A particle in a polyiamond of 43 triangles

·· ·· ·· ▼A ▲B ▼C ▲D ·· ▲E ·· ·· ··
·· ▲F ▼G ▲H ▼I ▲J ▼K ▲L ▼M ▲N ▼O ▲P
·· ·· ▲Q ▼R ▲S ▼T ▲U ▼V ▲W ▼X ▲Y ··
▼Z ▲a ▼b ▲c ▼d ▲e ▼f ▲g ▼h ▲i ·· ··
·· ▼j ▲k ▼l ▲m ▼n ▲o ▼p ·· ▼q ·· ··

These equilateral triangles of side 1 are joined along their common edges. Bound the lowest eigenvalue λ₁ of the continuum −∇² with hard walls. Then enclose the next levels.

Bounds are rounded outwards (lower ones down, upper ones up), and the tabulated levels μ are rounded down. Gaps and ratios come from the printed bounds.

The area is 43√3/4, so Faber–Krahn gives λ₁ ≥ 0.9757. Along the three lattice directions, chord lengths ℓ are at most (6, 5, 5) in I, J, K and L; (5, 5, 5) in T, U, V and f; (6, 5, 4) in H. Each chord costs at least π²/ℓ², |∇ψ|² is 2/3 of the three squared derivatives' sum, and no triangle, listed or not, has a smaller Σ1/ℓ² than the first, so λ₁ ≥ (2π²/3)(1/36 + 1/25 + 1/25) ≥ 0.7091.

Crouzeix–Raviart functions are linear on each triangle and match only at edge midpoints. Their lowest level μ obeys μu = 16u − 4s, where s sums u over the other edges of an edge's two triangles. By Collatz–Wielandt, the largest s/u for any positive u on the 52 inner edges bounds μ from below:

edge | u | s | s/u ≤
AB | 16 | 19 + 39 = 58 | 3.625
BC | 19 | 16 + 39 + 15 = 70 | 3.685
BI | 39 | 16 + 19 + 48 + 62 = 145 | 3.718
CD | 15 | 19 + 37 = 56 | 3.734
DK | 37 | 15 + 64 + 59 = 138 | 3.730
EM | 22 | 49 + 33 = 82 | 3.728
FG | 8 | 29 | 3.625
GH | 29 | 8 + 48 + 49 = 105 | 3.621
HI | 48 | 39 + 29 + 49 + 62 = 179 | 3.730
HR | 49 | 29 + 48 + 39 + 66 = 182 | 3.715
IJ | 62 | 39 + 48 + 64 + 80 = 231 | 3.726
JK | 64 | 37 + 62 + 80 + 59 = 238 | 3.719
JT | 80 | 62 + 64 + 83 + 88 = 297 | 3.713
KL | 59 | 37 + 64 + 49 + 69 = 219 | 3.712
LM | 49 | 22 + 59 + 69 + 33 = 183 | 3.735
LV | 69 | 59 + 49 + 82 + 67 = 257 | 3.725
MN | 33 | 22 + 49 + 19 + 32 = 122 | 3.697
NO | 19 | 33 + 32 + 6 = 71 | 3.737
NX | 32 | 33 + 19 + 46 + 21 = 119 | 3.719
OP | 6 | 19 | 3.167
QR | 39 | 49 + 29 + 66 = 144 | 3.693
Qb | 29 | 39 + 25 + 42 = 106 | 3.656
RS | 66 | 49 + 39 + 83 + 75 = 246 | 3.728
ST | 83 | 80 + 66 + 75 + 88 = 309 | 3.723
Sd | 75 | 66 + 83 + 61 + 70 = 280 | 3.734
TU | 88 | 80 + 83 + 82 + 82 = 327 | 3.716
UV | 82 | 69 + 88 + 82 + 67 = 306 | 3.732
Uf | 82 | 88 + 82 + 72 + 64 = 306 | 3.732
VW | 67 | 69 + 82 + 46 + 51 = 248 | 3.702
WX | 46 | 32 + 67 + 51 + 21 = 171 | 3.718
Wh | 51 | 67 + 46 + 48 + 29 = 190 | 3.726
XY | 21 | 32 + 46 = 78 | 3.715
Za | 10 | 25 + 12 = 37 | 3.700
ab | 25 | 29 + 10 + 12 + 42 = 93 | 3.720
aj | 12 | 10 + 25 + 9 = 44 | 3.667
bc | 42 | 29 + 25 + 61 + 40 = 155 | 3.691
cd | 61 | 75 + 42 + 40 + 70 = 227 | 3.722
cl | 40 | 42 + 61 + 20 + 24 = 147 | 3.675
de | 70 | 75 + 61 + 72 + 53 = 261 | 3.729
ef | 72 | 82 + 70 + 53 + 64 = 269 | 3.737
en | 53 | 70 + 72 + 28 + 27 = 197 | 3.717
fg | 64 | 82 + 72 + 48 + 35 = 237 | 3.704
gh | 48 | 51 + 64 + 35 + 29 = 179 | 3.730
gp | 35 | 64 + 48 + 17 = 129 | 3.686
hi | 29 | 51 + 48 + 8 = 107 | 3.690
iq | 8 | 29 | 3.625
jk | 9 | 12 + 20 = 32 | 3.556
kl | 20 | 40 + 9 + 24 = 73 | 3.650
lm | 24 | 40 + 20 + 28 = 88 | 3.667
mn | 28 | 53 + 24 + 27 = 104 | 3.715
no | 27 | 53 + 28 + 17 = 98 | 3.630
op | 17 | 35 + 27 = 62 | 3.648

So μ ≥ 16 − 4×71/19 = 20/19, from NO. Liu's bound 1/λ₁ ≤ 1/μ + (0.1893h)² allows for what such functions miss on triangles of side h. With h = 1 it gives λ₁ ≥ 1.014. From above, take a continuous piecewise linear ψ with these values on the lattice with h = 1/2, where dots lie on the wall:

             ·   ·   ·   ·   ·       ·
               ·   2   3   3   ·   ·   ·
         ·   ·   ·   6   8   6   ·   2   ·   ·   ·
       ·   1   3   8  12  13  10   7   4   2   0   ·
     ·   ·   ·   9  15  17  16  13   8   4   ·   ·   ·
           ·   8  15  19  20  17  12   6   2   ·
 ·   ·   ·   7  13  18  20  19  14   8   ·   ·   ·
   ·   1   5  10  15  17  17  14   8   3   ·
     ·   3   6  10  12  13  11   7   ·   1   ·
       ·   2   5   6   7   7   5   ·   ·   ·
         ·   ·   ·   ·   ·   ·   ·       ·

With Σψ² = 6919 and Σψψ′ = 18993 over neighbouring pairs, λ₁ ≤ 32(20757 − 18993)/(20757 + 18993) ≤ 1.421. On finer meshes, the same two methods give:

h | edges | μ | lower | upper | gap/upper | time
1/2 | 233 | 1.2389 | 1.225 | 1.409 | 13% | 30 ms
1/4 | 982 | 1.283 | 1.279 | 1.351 | 5.3% | 20 ms
1/8 | 4028 | 1.301 | 1.300 | 1.329 | 2.2% | 70 ms
1/16 | 16312 | 1.309 | 1.308 | 1.321 | 0.98% | 1.1 s (also bounding λ₂ to λ₉)

The finest mesh also proves λ₂ ≥ ρ = 2.89. For a normalized trial state u of energy Λ < ρ and a field σ with div σ = −Λu, let η² = ∫|σ − ∇u|². Lehmann–Goerisch gives 1/λ₁ ≤ 1/Λ + ρη²/(Λ²(ρ − Λ)).

degree | triangles | η² | lower | upper Λ | gap/upper | time
2 | 172 | 0.0223 | 1.290 | 1.331 | 3.1% | 20 ms
4 | 172 | 0.0059 | 1.307 | 1.3183 | 0.86% | 30 ms
2 | 348, graded | 0.0029 | 1.3118 | 1.3172 | 0.41% | 20 ms
4 | 524, graded | 2.74×10⁻⁵ | 1.314606 | 1.314657 | 0.0039% | 60 ms

With λ₆ ≥ 6.81 and five trial states of degree 4, the matrix form of the same bound gives:

level | Liu, h = 1/16 | lower | upper | upper over λ₁'s
2 | 2.897 | 2.90924 | 2.90942 | 2.21
3 | 3.479 | 3.49836 | 3.49873 | 2.66
4 | 4.718 | 4.73687 | 4.73732 | 3.60
5 | 6.063 | 6.07916 | 6.08009 | 4.62